The 4pπ level of He⁺ beside an antiproton at R = 25 bohr

An electron in ℝ³ has H = −½Δ − 2/r_A + 1/r_B in atomic units, with A and B fixed 25 apart. In ξ = (r_A+r_B)/25 and η = (r_B−r_A)/25, 4pπ has axial angular momentum m = 1, 2 nodes in ξ and no node in η. We enclose the 4pπ eigenvalue E.

Bounds are rounded outwards (lower ones down, upper ones up). Gaps and percentages come from the printed numbers, unless stated otherwise.

At R = 0 the level is the 4p state of charge 1, at −1/32. At large R, 4pπ becomes A's n = 4 parabolic state with n₁ = 2, n₂ = 0, at −1/8. The multipole series −1/8 + 1/R − 6/R² + 18/R³ estimates −0.093448, without proof.

With E = −(2/625)p², 2r_Ar_B(H−E) splits into
X = −∂(ξ²−1)∂ + 1/(ξ²−1) + p²(ξ²−1) − 25ξ on ξ > 1 and Y = −∂(1−η²)∂ + 1/(1−η²) + p²(1−η²) − 75η on |η| < 1.
Let α be X's third eigenvalue, and β Y's lowest. Both grow with p, and they cancel at the p of 4pπ. So any p and λ with α ≥ λ ≥ −β prove E ≥ −(2/625)p², and the reverse inequalities prove the reverse.

For a lower bound take p = 5.45 and λ = 44, and put ν = 25/2p = 250/109 and x = 10.9(ξ−1). Expand in Laguerre functions, f = √x e^(−x/2) Σ cₖLₖ⁽¹⁾(x), whose squared norms go as the binomials C(k+1,1). X is the diagonal 21.8(k+1) − ν(ν−1) − 25, plus D†D with D = x d/dx + x/2 − 141/109, minus 5.45/(x+21.8). D†D is a sum of squares that link neighbouring k. The last term is −1/4 plus more squares, since f²x/(x+21.8) is the minimum of (f−d)² + xd²/21.8 over a second series d with coefficients dₖ. Dropping the squares that reach k ≥ 4 can only lower X − 44. It leaves a diagonal tail ≥ 36.7 and this form, exact in the proof and rounded here:
−50.42c₀² − 57.23c₁² − 20.45c₂² + 59.93c₃² + (0.7936c₀ + 2c₁)² + 2(−0.2064c₁ + 3c₂)² + 3(−1.206c₂ + 4c₃)² + 0.25(c₀ − d₀)² + 0.5(c₁ − d₁)² + 0.75(c₂ − d₂)² + (c₃ − d₃)² + 0.02294(d₀ − d₁)² + 0.06881(d₁ − d₂)² + 0.1376(d₂ − d₃)².
Gaussian elimination, here and below on the exact form, gives the pivots 0.273 (d₀), −49.8 (c₀), 0.590 (d₁), −53.0 (c₁), 0.948 (d₂), 2.10 (c₂), 1.11 (d₃), 6.56 (c₃). Each negative one counts an eigenvalue under λ, and with 2 negative pivots, α ≥ 44.

On series Σ (2l+1)uₗPₗ⁽¹⁾(η) of associated Legendre functions, Y + 44 has the form Σ C(l+1,2)[(2l+1)(l²+l−31)uₗ² + 75(l+2)(uₗ−uₗ₊₁)² + 29.7025(l+2)(l+3)(uₗ−uₗ₊₂)²/(2l+3)]. Dropping the squares that reach l ≥ 9 leaves a tail ≥ 59 and this symmetric 8×8 band matrix:
l | diagonal | to l+1 | to l+2 | pivot
1 | 209.3 | −225 | −71.29 | 209
2 | 1005 | −900 | −254.6 | 763
3 | 3017 | −2250 | −594.1 | 1742
4 | 7149 | −4500 | −1134 | 3255
5 | 14723 | −7875 | −1919 | 5635
6 | 27606 | −12600 | −2994 | 10347
7 | 43919 | −18900 | – | 18771
8 | 46986 | – | – | 16684
With no negative pivot, β ≥ −44 and E ≥ −(2/625)(5.45)² ≥ −0.0951.

For an upper bound keep every square, but set the coefficients with k ≥ 4 or l ≥ 9 to zero, which can only raise α and β. At p = 5.39, λ = 43.4 and ν = 1250/539, X − 43.4 gives
−50.15c₀² − 57.18c₁² − 21.09c₂² + 58.12c₃² + (0.8191c₀ + 2c₁)² + 2(−0.1809c₁ + 3c₂)² + 3(−1.181c₂ + 4c₃)² + 4(−2.181c₃)² + 0.25(c₀ − d₀)² + 0.5(c₁ − d₁)² + 0.75(c₂ − d₂)² + (c₃ − d₃)² + 0.02319(d₀ − d₁)² + 0.06957(d₁ − d₂)² + 0.1391(d₂ − d₃)² + 0.2319d₃²,
with pivots 0.273 (d₀), −49.5 (c₀), 0.591 (d₁), −53.0 (c₁), 0.951 (d₂), 1.28 (c₂), 1.34 (d₃), −34.6 (c₃), so α < 43.4. Y + 43.4 gives Σ C(l+1,2)[(2l+1)(l²+l−31.6)uₗ² + 75(l+2)(uₗ−uₗ₊₁)² + 29.0521(l+2)(l+3)(uₗ−uₗ₊₂)²/(2l+3)], which is about −30549 at (u₁, u₂, u₃, u₄, u₅, u₆, u₇, u₈) = (100, 77, 51, 30, 15, 7, 3, 1). So β < −43.4 and E < −0.0929.

Keeping N Laguerre and L Legendre terms, and tuning p, gives these bounds on E. The spreads are the distances between the two bounds on α, and on β, at the true p.
N | L | α spread | β spread | lower | upper | gap/(−E) | time
0 | 0 | – | – | −0.218 | none | – | 6 ms
4 | 2 | 0.1 | 60 | −0.172 | −0.046 | 135% | 8 ms
4 | 4 | 0.1 | 23 | −0.139 | −0.081 | 62% | 9 ms
4 | 6 | 0.1 | 5 | −0.105 | −0.091 | 15% | 9 ms
4 | 8 | 0.1 | 0.3 | −0.09423 | −0.09340 | 0.89% | 9 ms
5 | 10 | 0.005 | 0.006 | −0.093561 | −0.093537 | 0.026% | 8 ms
6 | 12 | 0.0003 | 7×10⁻⁵ | −0.09354229 | −0.09354158 | 0.00076% | 9 ms
8 | 14 | 1×10⁻⁶ | 3×10⁻⁷ | −0.0935417479 | −0.0935417449 | 3.2×10⁻⁶% | 10 ms
The first row, with no squares, solves 12p + 12.5/p − 156.25/p² = 98.25. With long cuts but one whole group of squares omitted, the bound is −0.119 without 75(1−η) (27% too low), −0.113 without p²(1−η²) (21% too low), −0.110 without D†D (18% too low) and −0.093632 without the differences of the dₖ (0.096% too low). The estimate −0.093448 was 0.10% too high.

Uncertified, the eigenfunctions of X and Y for 4pπ have ⟨ξ⟩ = 1.477, ⟨ξ²⟩ = 2.320, ⟨η⟩ = 0.872 and ⟨η²⟩ = 0.769. So ⟨1/r_A⟩ = (2/25)(1.477 + 0.872)/(2.320 − 0.769) = 0.121, ⟨1/r_B⟩ = (2/25)(1.477 − 0.872)/(2.320 − 0.769) = 0.0312. Their unrounded values give ⟨−½Δ⟩ = 0.118 and, by the virial theorem, dE/dR = −0.00096.

Going through the united atom's n = 4 shell, cuts that reach a gap of 0.01% before rounding give:
level | ξ, η nodes | p | N | L | E
4sσ | 3, 0 | 5.5 | 7 | 11 | [−0.095820, −0.095814]
4pσ | 2, 1 | 5.3 | 5 | 13 | [−0.090802, −0.090799]
4pπ | 2, 0 | 5.4 | 6 | 11 | [−0.093544, −0.093541]
4dσ | 1, 2 | 5.1 | 3 | 14 | [−0.082828, −0.082824]
4dπ | 1, 1 | 5.2 | 3 | 12 | [−0.087338, −0.087329]
4dδ | 1, 0 | 5.3 | 4 | 11 | [−0.090747, −0.090744]
4fσ | 0, 3 | 4.6 | 3 | 15 | [−0.066933, −0.066930]
4fπ | 0, 2 | 4.9 | 2 | 14 | [−0.076587, −0.076586]
4fδ | 0, 1 | 5.1 | 2 | 12 | [−0.082812, −0.082806]
4fφ | 0, 0 | 5.2 | 3 | 10 | [−0.087233, −0.087227]
This proves 4sσ < 4pπ < 4pσ < 4dδ < 4dπ < 4fφ < 4dσ < 4fδ < 4fπ < 4fσ.